A sum of squares for two coupled anharmonic coordinates

(a) A particle in two dimensions has H = −∇² + V with V = x⁴/4 + x²y²/2 + x² + y²/4 (ħ²/2m = 1). E₀ is its lowest energy. Enclose E₀ between a sum of squares and a Gaussian.
(b) As in (a), with V = x⁴/2 + x²y²/2 + x² + y²/4.
(c) As in (a), with V = 4x⁴ + x²y²/2 + x² + y²/4.

Bounds are rounded outwards (lower ones down, upper ones up). Gaps and percentages come from the rounded numbers as printed.

(a) For any real vector field W, H = ΣAᵢ†Aᵢ + U with Aᵢ = ∂ᵢ + Wᵢ and U = V + div W − |W|². So E₀ ≥ min U.

W = (x/2, y/2) has div W = 1 and |W|² = x²/4 + y²/4, so
  U = x⁴/4 + x²y²/2 + 3x²/4 + 1
and E₀ ≥ 1.

W = (7x/6, y/2) has div W = 5/3 and |W|² = 49x²/36 + y²/4, so
  U = x⁴/4 + x²y²/2 − 13x²/36 + 5/3
    = (1/4)(x² − 13/18)² + x²y²/2 + 1991/1296
and E₀ ≥ 1991/1296 > 1.536.

Upper bound. Let ψ² be Gaussian with variances (α, β) and mean 0, so that its kinetic energy is 1/(4α) + 1/(4β). Here ⟨V⟩ = 3α²/4 + αβ/2 + α + β/4. With α = 1/3 and β = 2/3, E₀ ≤ (3/4 + 3/8) + (1/12 + 1/9 + 1/3 + 1/6) = 131/72 < 1.820.

So 1.536 ≤ E₀ ≤ 1.820, a gap of 16% of the zero-point energy. Numerically (uncertified) E₀ ≈ 1.7980. On the same scale the lower bounds 1.000 and 1.536 miss it by 44% and 15%, and the upper by 1.2%.

(b) W = (x/2, y/2) has div W = 1 and |W|² = x²/4 + y²/4, so
  U = x⁴/2 + x²y²/2 + 3x²/4 + 1
and E₀ ≥ 1.

W = (5x/4, y/2) has div W = 7/4 and |W|² = 25x²/16 + y²/4, so
  U = x⁴/2 + x²y²/2 − 9x²/16 + 7/4
    = (1/2)(x² − 9/16)² + x²y²/2 + 815/512
and E₀ ≥ 815/512 > 1.591.

Upper bound. Here ⟨V⟩ = 3α²/2 + αβ/2 + α + β/4. With α = 1/3 and β = 2/3, E₀ ≤ (3/4 + 3/8) + (1/6 + 1/9 + 1/3 + 1/6) = 137/72 < 1.903.

So 1.591 ≤ E₀ ≤ 1.903, a gap of 17% of the zero-point energy. Numerically (uncertified) E₀ ≈ 1.8846. On the same scale the lower bounds 1.000 and 1.591 miss it by 47% and 16%, and the upper by 0.98%.

(c) W = (x/2, y/2) has div W = 1 and |W|² = x²/4 + y²/4, so
  U = 4x⁴ + x²y²/2 + 3x²/4 + 1
    = 4(x² + 3/32)² + x²y²/2 + 247/256
and E₀ ≥ 247/256 > 0.964.

W = (2x, y/2) has div W = 5/2 and |W|² = 4x² + y²/4, so
  U = 4x⁴ + x²y²/2 − 3x² + 5/2
    = 4(x² − 3/8)² + x²y²/2 + 31/16
and E₀ ≥ 31/16 > 1.937.

Upper bound. Here ⟨V⟩ = 12α² + αβ/2 + α + β/4. With α = 1/5 and β = 4/5, E₀ ≤ (5/4 + 5/16) + (12/25 + 2/25 + 1/5 + 1/5) = 1009/400 < 2.523.

So 1.937 ≤ E₀ ≤ 2.523, a gap of 23% of the zero-point energy. Numerically (uncertified) E₀ ≈ 2.4968. On the same scale the lower bounds 0.964 and 1.937 miss it by 61% and 22%, and the upper by 1.0%.